A sum of squares for the extended Hubbard model on a triangle

The operator cᵢσ removes an electron of spin σ, with nᵢσ = c†ᵢσcᵢσ and nᵢ = nᵢ↑ + nᵢ↓. Summing over both spins, over all sites and over the bonds 1–2, 1–3, 2–3, H = −Σ t(c†ᵢσcⱼσ + h.c.) + Σ U nᵢ↑nᵢ↓ + Σ V nᵢnⱼ. There are N particles. Enclose the lowest eigenvalue E₀ for
  (a) t = −1; U = 3; V = 1; N = 2
  (b) t = 3; U = 3; V = 2; N = 4

Bounds are rounded outwards (lower ones down, upper ones up). Unless stated otherwise, percentages come from the rounded numbers as printed.

(a) The aim is to write the energy as a constant plus squares A†A, whose means cannot be negative. H is unchanged by complex conjugation, ↑ ↔ ↓ and the site permutations (1 2 3) and (1 2). Average the ground state over the group that these generate, and write ≃ between operators that then have equal means. Then H ≃ 12c†₁↑c₂↑ + 9n₁↑n₁↓ + 6n₁↑n₂↑ + 6n₁↑n₂↓. Take
  A₁ = c₁↑ + c₂↑ + c₃↑
    A₁†A₁ = n₁↑ + n₂↑ + n₃↑ + (c†₁↑c₂↑ + c†₁↑c₃↑ + c†₂↑c₃↑ + h.c.) ≃ 3n₁↑ + 6c†₁↑c₂↑
  A₂ = 9c†₃↑ − 5n₁↑c†₃↑ − 4n₁↓c†₃↑ − 5n₂↑c†₃↑ − 6n₂↓c†₃↑ − 3n₃↓c†₃↑
    A₂†A₂ = 81 − 65n₁↑ − 56n₁↓ − 65n₂↑ − 72n₂↓ − 81n₃↑ − 45n₃↓ + 40n₁↑n₁↓ + 50n₁↑n₂↑ + 60n₁↑n₂↓ + 65n₁↑n₃↑ + 30n₁↑n₃↓ + 40n₁↓n₂↑ + 48n₁↓n₂↓ + 56n₁↓n₃↑ + 24n₁↓n₃↓ + 60n₂↑n₂↓ + 65n₂↑n₃↑ + 30n₂↑n₃↓ + 72n₂↓n₃↑ + 36n₂↓n₃↓ + 45n₃↑n₃↓ − 40n₁↑n₁↓n₃↑ − 50n₁↑n₂↑n₃↑ − 60n₁↑n₂↓n₃↑ − 30n₁↑n₃↑n₃↓ − 40n₁↓n₂↑n₃↑ − 48n₁↓n₂↓n₃↑ − 24n₁↓n₃↑n₃↓ − 60n₂↑n₂↓n₃↑ − 30n₂↑n₃↑n₃↓ − 36n₂↓n₃↑n₃↓ ≃ 81 − 384n₁↑ + 145n₁↑n₁↓ + 288n₁↑n₂↑ + 288n₁↑n₂↓ − 220n₁↑n₁↓n₂↑ − 50n₁↑n₂↑n₃↑ − 148n₁↑n₂↑n₃↓
  (Σn − 2) ≃ −2 + 6n₁↑, whose mean is 0
Let W = 96A₁†A₁ + A₂†A₂ + 16(Σn − 2), and compare it with the energy term by term:
operator | coefficient in W | in 48H
c†₁↑c₂↑ | 96·6 = 576 | 576
n₁↑n₁↓ | 145 | 432
n₁↑n₂↑ | 288 | 288
n₁↑n₂↓ | 288 | 288
n₁↑ | 96·3 − 384 + 16·6 = 0 | 0
n₁↑n₁↓n₂↑ | −220 | 0
n₁↑n₂↑n₃↑ | −50 | 0
n₁↑n₂↑n₃↓ | −148 | 0
1 | 81 + 16·(−2) = 49 | 0
So 48H ≃ W − 49 + 287n₁↑n₁↓ + 220n₁↑n₁↓n₂↑ + 50n₁↑n₂↑n₃↑ + 148n₁↑n₂↑n₃↓. As ⟨W⟩ ≥ 0 and products of n's have means in [0, 1] and the other terms in [−½, ½], E₀ ≥ −49/48 ≥ −1.0209.

For an upper bound, take the state (unnormalized; a ket lists its sites' occupations 0, ↑, ↓ or 2, and its own creation operators stand in the order of those sites, ↑ before ↓):
  |↑↓0⟩ − |↑0↓⟩ + |↓↑0⟩ − |↓0↑⟩ + |0↑↓⟩ + |0↓↑⟩ on sites 1, 2 and 3, with ⟨c†₁↑c₂↑⟩ = ⟨c†₁↓c₂↓⟩ = ⟨c†₁↑c₃↑⟩ = ⟨c†₁↓c₃↓⟩ = ⟨c†₂↑c₃↑⟩ = ⟨c†₂↓c₃↓⟩ = −1/6, ⟨n₁↑n₁↓⟩ = ⟨n₂↑n₂↓⟩ = ⟨n₃↑n₃↓⟩ = ⟨n₁↑n₂↑⟩ = ⟨n₁↓n₂↓⟩ = ⟨n₁↑n₃↑⟩ = ⟨n₁↓n₃↓⟩ = ⟨n₂↑n₃↑⟩ = ⟨n₂↓n₃↓⟩ = 0, ⟨n₁↑n₂↓⟩ = ⟨n₁↓n₂↑⟩ = ⟨n₁↑n₃↓⟩ = ⟨n₁↓n₃↑⟩ = ⟨n₂↑n₃↓⟩ = ⟨n₂↓n₃↑⟩ = 1/6
This gives 12·(−1/6) = −2 from the hopping and 6·(1/6) = 1 from the interaction. So ⟨H⟩ = −1.

Hence −1.0209 ≤ E₀ ≤ −1, a gap of 1.0% of the energy that the trial state gains by hopping (2). Numerically (uncertified) E₀ ≈ −1.0000, so the lower bound has all of the slack. Of the unrounded lower bound's slack in the ground state, in shares rounded to add up, the squares in turn hold 0%, 100%, and the leftover terms 0%.

(b) Average as before. Then H ≃ −36c†₁↑c₂↑ + 9n₁↑n₁↓ + 12n₁↑n₂↑ + 12n₁↑n₂↓. Take
  A₁ = c†₁↑ + c†₂↑ + c†₃↑
    A₁†A₁ = 3 − n₁↑ − n₂↑ − n₃↑ − (c†₁↑c₂↑ + c†₁↑c₃↑ + c†₂↑c₃↑ + h.c.) ≃ 3 − 3n₁↑ − 6c†₁↑c₂↑
  A₂ = 16c†₃↑ − 2n₁↑c†₃↑ − 2n₁↓c†₃↑ − 3n₂↑c†₃↑ − 3n₂↓c†₃↑ − 9n₃↓c†₃↑
    A₂†A₂ = 256 − 60n₁↑ − 60n₁↓ − 87n₂↑ − 87n₂↓ − 256n₃↑ − 207n₃↓ + 8n₁↑n₁↓ + 12n₁↑n₂↑ + 12n₁↑n₂↓ + 60n₁↑n₃↑ + 36n₁↑n₃↓ + 12n₁↓n₂↑ + 12n₁↓n₂↓ + 60n₁↓n₃↑ + 36n₁↓n₃↓ + 18n₂↑n₂↓ + 87n₂↑n₃↑ + 54n₂↑n₃↓ + 87n₂↓n₃↑ + 54n₂↓n₃↓ + 207n₃↑n₃↓ − 8n₁↑n₁↓n₃↑ − 12n₁↑n₂↑n₃↑ − 12n₁↑n₂↓n₃↑ − 36n₁↑n₃↑n₃↓ − 12n₁↓n₂↑n₃↑ − 12n₁↓n₂↓n₃↑ − 36n₁↓n₃↑n₃↓ − 18n₂↑n₂↓n₃↑ − 54n₂↑n₃↑n₃↓ − 54n₂↓n₃↑n₃↓ ≃ 256 − 757n₁↑ + 233n₁↑n₁↓ + 261n₁↑n₂↑ + 261n₁↑n₂↓ − 206n₁↑n₁↓n₂↑ − 12n₁↑n₂↑n₃↑ − 36n₁↑n₂↑n₃↓
  A₃ = 11 − 6n₂↑ − 6n₂↓ − 2n₁↑n₁↓ − n₁↑n₃↑ − n₁↑n₃↓ + 2n₂↑n₂↓ − 5n₃↑n₃↓
    A₃² = 121 − 96n₂↑ − 96n₂↓ − 40n₁↑n₁↓ − 21n₁↑n₃↑ − 21n₁↑n₃↓ + 72n₂↑n₂↓ − 85n₃↑n₃↓ + 24n₁↑n₁↓n₂↑ + 24n₁↑n₁↓n₂↓ + 4n₁↑n₁↓n₃↑ + 4n₁↑n₁↓n₃↓ + 12n₁↑n₂↑n₃↑ + 12n₁↑n₂↑n₃↓ + 12n₁↑n₂↓n₃↑ + 12n₁↑n₂↓n₃↓ + 22n₁↑n₃↑n₃↓ + 60n₂↑n₃↑n₃↓ + 60n₂↓n₃↑n₃↓ − 8n₁↑n₁↓n₂↑n₂↓ + 20n₁↑n₁↓n₃↑n₃↓ − 4n₁↑n₂↑n₂↓n₃↑ − 4n₁↑n₂↑n₂↓n₃↓ − 20n₂↑n₂↓n₃↑n₃↓ ≃ 121 − 192n₁↑ − 53n₁↑n₁↓ − 21n₁↑n₂↑ − 21n₁↑n₂↓ + 198n₁↑n₁↓n₂↑ + 12n₁↑n₂↑n₃↑ + 36n₁↑n₂↑n₃↓ − 8n₁↑n₁↓n₂↑n₂↓ − 4n₁↑n₁↓n₂↑n₃↑ − 4n₁↑n₁↓n₂↑n₃↓
  (Σn − 4) ≃ −4 + 6n₁↑, whose mean is 0
Let W = 120A₁†A₁ + A₂†A₂ + A₃² + 218(Σn − 4):
operator | in W | in 20H
c†₁↑c₂↑ | 120·(−6) = −720 | −720
n₁↑n₁↓ | 233 − 53 = 180 | 180
n₁↑n₂↑ | 261 − 21 = 240 | 240
n₁↑n₂↓ | 261 − 21 = 240 | 240
n₁↑ | 120·(−3) − 757 − 192 + 218·6 = −1 | 0
n₁↑n₁↓n₂↑ | −206 + 198 = −8 | 0
n₁↑n₂↑n₃↑ | −12 + 12 = 0 | 0
n₁↑n₂↑n₃↓ | −36 + 36 = 0 | 0
n₁↑n₁↓n₂↑n₂↓ | −8 | 0
n₁↑n₁↓n₂↑n₃↑ | −4 | 0
n₁↑n₁↓n₂↑n₃↓ | −4 | 0
1 | 120·3 + 256 + 121 + 218·(−4) = −135 | 0
So 20H ≃ W + 135 + n₁↑ + 8n₁↑n₁↓n₂↑ + 8n₁↑n₁↓n₂↑n₂↓ + 4n₁↑n₁↓n₂↑n₃↑ + 4n₁↑n₁↓n₂↑n₃↓. Thus E₀ ≥ 27/4 = 6.75.

For an upper bound, take the state:
  |2↑↓⟩ + |2↓↑⟩ − |↑2↓⟩ + |↑↓2⟩ − |↓2↑⟩ + |↓↑2⟩ on sites 1, 2 and 3, with ⟨c†₁↑c₂↑⟩ = ⟨c†₁↓c₂↓⟩ = ⟨c†₁↑c₃↑⟩ = ⟨c†₁↓c₃↓⟩ = ⟨c†₂↑c₃↑⟩ = ⟨c†₂↓c₃↓⟩ = 1/6, ⟨n₁↑n₁↓⟩ = ⟨n₂↑n₂↓⟩ = ⟨n₃↑n₃↓⟩ = ⟨n₁↑n₂↑⟩ = ⟨n₁↓n₂↓⟩ = ⟨n₁↑n₃↑⟩ = ⟨n₁↓n₃↓⟩ = ⟨n₂↑n₃↑⟩ = ⟨n₂↓n₃↓⟩ = 1/3, ⟨n₁↑n₂↓⟩ = ⟨n₁↓n₂↑⟩ = ⟨n₁↑n₃↓⟩ = ⟨n₁↓n₃↑⟩ = ⟨n₂↑n₃↓⟩ = ⟨n₂↓n₃↑⟩ = 1/2
This gives −36·(1/6) = −6 from the hopping and 21·(1/3) + 12·(1/2) = 13 from the interaction. So ⟨H⟩ = 7.

Hence 6.75 ≤ E₀ ≤ 7, a gap of 4.2% of the energy that the trial state gains by hopping (6). Numerically E₀ ≈ 7.0000, so the lower bound has all of the slack. The squares hold 0%, 4%, 43%, and the leftover terms 53%.